Entropy of a sixteen-vertex model on the square lattice

Each edge of the infinite square lattice is empty (0) or carries a bond (1). A vertex has Boltzmann weight 1 with no bond, two bonds in line or three bonds; and is otherwise forbidden. Bound κ = lim Z^(1/N), where Z sums these weights on a rectangle of N vertices, with the outgoing edges free. The entropy per vertex is ln κ.

Bounds are rounded outwards (lower ones down, upper ones up), and the gaps between them come from the printed numbers.

Let λₙ and μₙ be the growth factors of Z per row on an open strip and on a cylinder, with rows of n vertices. Building Z column by column instead uses a matrix S that is symmetric, because the weights are mirror symmetric. Rayleigh's principle for S, with half of a strip as trial vector, gives κ^(n−m) ≥ λₙ/λₘ for even m < n, and tr Sⁿ gives κⁿ ≤ μₙ for even n (Calkin–Wilf).

Each growth factor is the top eigenvalue of a transfer matrix T, in which a row stands for the n edges that lead to the next. Rows equivalent under spatial symmetry form one class. Entry (i, j) sums the weights of all rows of class j that can follow one of class i. Rows that are forbidden, or that nothing can follow, are left out.

With no vertices a row is one free edge, so λ₀ = 2.
Strip of 1, on 0, 1: T = [2 1; 1 3], so λ₁ = (5 + √5)/2 ≈ 3.6180.
Strip of 2, on 00, 01, 11: T = [2 2 1; 1 4 1; 1 2 5] has the characteristic factor x³ − 11x² + 33x − 26, so λ₂ ≈ 6.5926.
Cylinder of 2, joined both ways round, on 00, 01, 11: T = [2 2 1; 1 2 0; 1 0 3], so μ₂ = 4.
Strip of 3, on 000, 001, 010, 011, 101, 111: T = [2 2 1 2 1 1; 1 4 1 2 1 1; 1 2 3 2 1 0; 1 2 1 5 1 2; 1 2 1 2 5 1; 1 2 0 4 1 8] maps (19, 21, 16, 29, 26, 50) to (230, 253, 193, 348, 315, 603), so 348/29 ≤ λ₃ ≤ 315/26. Numerically, λ₃ ≈ 12.051.
Cylinder of 3, on 000, 001, 011, 111: T = [2 3 3 1; 1 3 1 0; 1 1 3 1; 1 0 3 4] maps (28, 13, 20, 33) to (188, 87, 134, 220), so 220/33 ≤ μ₃ ≤ 188/28. Numerically, μ₃ ≈ 6.6920.
Strip of 4, on 0000, 0001, 0010, 0011, 0101, 0110, 0111, 1001, 1011, 1111: T = [2 2 2 2 2 1 2 1 2 1; 1 4 2 2 2 1 2 1 2 1; 1 2 4 2 2 1 1 1 1 0; 1 2 2 6 1 0 2 1 3 2; 1 2 2 1 6 1 1 1 3 0; 1 2 2 0 2 5 4 1 0 1; 1 2 1 2 1 2 9 1 2 3; 1 2 2 2 2 1 2 5 2 1; 1 2 1 3 3 0 2 1 9 2; 1 2 0 4 0 1 6 1 4 13] maps (15, 16, 11, 20, 14, 16, 27, 18, 25, 46) to (336, 353, 245, 442, 309, 349, 593, 393, 549, 1021), so 349/16 ≤ λ₄ ≤ 336/15. Numerically, λ₄ ≈ 22.068.
Cylinder of 4, on 0000, 0001, 0011, 0101, 0111, 1111: T = [2 4 4 2 4 1; 1 4 2 1 1 0; 1 2 4 0 2 1; 1 2 0 4 2 0; 1 1 2 1 6 1; 1 0 4 0 4 7] maps (29, 13, 18, 13, 23, 40) to (340, 153, 213, 153, 269, 473), so 269/23 ≤ μ₄ ≤ 213/18. Numerically, μ₄ ≈ 11.767.
Cylinder of 6, on 000000, 000001, 000011, 000101, 000111, 001001, 001011, 001111, 010101, 010111, 011011, 011111, 111111: T = [2 6 6 6 6 3 12 6 2 6 3 6 1; 1 6 4 4 3 2 6 2 1 2 1 1 0; 1 4 6 2 4 1 4 4 0 2 1 4 1; 1 4 2 6 2 1 4 0 2 3 1 1 0; 1 3 4 2 7 0 4 4 0 3 2 5 1; 1 4 2 2 0 5 8 2 0 0 1 0 0; 1 3 2 2 2 2 8 3 1 3 1 2 0; 1 2 4 0 4 1 6 11 0 2 1 6 2; 1 3 0 6 0 0 6 0 5 3 3 0 0; 1 2 2 3 3 0 6 2 1 9 2 5 0; 1 2 2 2 4 1 4 2 2 4 7 4 1; 1 1 4 1 5 0 4 6 0 5 2 16 3; 1 0 6 0 6 0 0 12 0 0 3 18 18] maps (23, 10, 13, 8, 15, 7, 10, 18, 7, 13, 14, 24, 43) to (892, 393, 515, 305, 568, 270, 381, 690, 277, 506, 531, 922, 1655), so 568/15 ≤ μ₆ ≤ 515/13. Numerically, μ₆ ≈ 38.496.

Each eigenvalue lies between a Rayleigh quotient and the largest ratio (Tv)ᵢ/vᵢ of a positive vector (Collatz–Wielandt), and what follows uses those enclosures unrounded, or the exact values. The table skips some odd n, takes the best m, and gives the least gap so far in ln κ over the entropy, Δ ≈ 0.607 per vertex.
n | m | κ ≥ | κ ≤ | gap/Δ | time
1 | 0 | 1.8090 | – | – | <0.01 s
2 | 0 | 1.8155 | 2.0000 | 16% | <0.01 s
3 | 2 | 1.8279 | – | 15% | <0.01 s
4 | 2 | 1.8295 | 1.8521 | 2.0% | <0.01 s
5 | 4 | 1.8329 | – | 1.7% | <0.01 s
6 | 4 | 1.8333 | 1.8376 | 0.39% | <0.01 s
8 | 6 | 1.83450 | 1.83543 | 0.083% | <0.01 s
10 | 8 | 1.83483 | 1.83506 | 0.021% | 0.01 s
12 | 10 | 1.834928 | 1.834987 | 0.0053% | 0.03 s
14 | 12 | 1.834956 | 1.834972 | 0.0014% | 0.2 s
16 | 14 | 1.8349641 | 1.8349685 | 0.00040% | 0.7 s

The trial vector may also weight the states 0, 1 along each side of the strip: (3, 4) lifts √(λ₂/λ₀) from 1.8155 to 1.8261, and (2, 3) lifts √(λ₄/λ₂) from 1.82956 to 1.83467.

Altogether 0.6070249 ≤ ln κ ≤ 0.6070274. With activities exp(∓0.005/2) for state 1, μ₁₆ gives κ ≤ 1.8290962 and κ ≤ 1.8408626. By convexity, with κ ≥ 1.8349641, its share ρ of the edges obeys 0.6405 ≤ ρ ≤ 0.6419.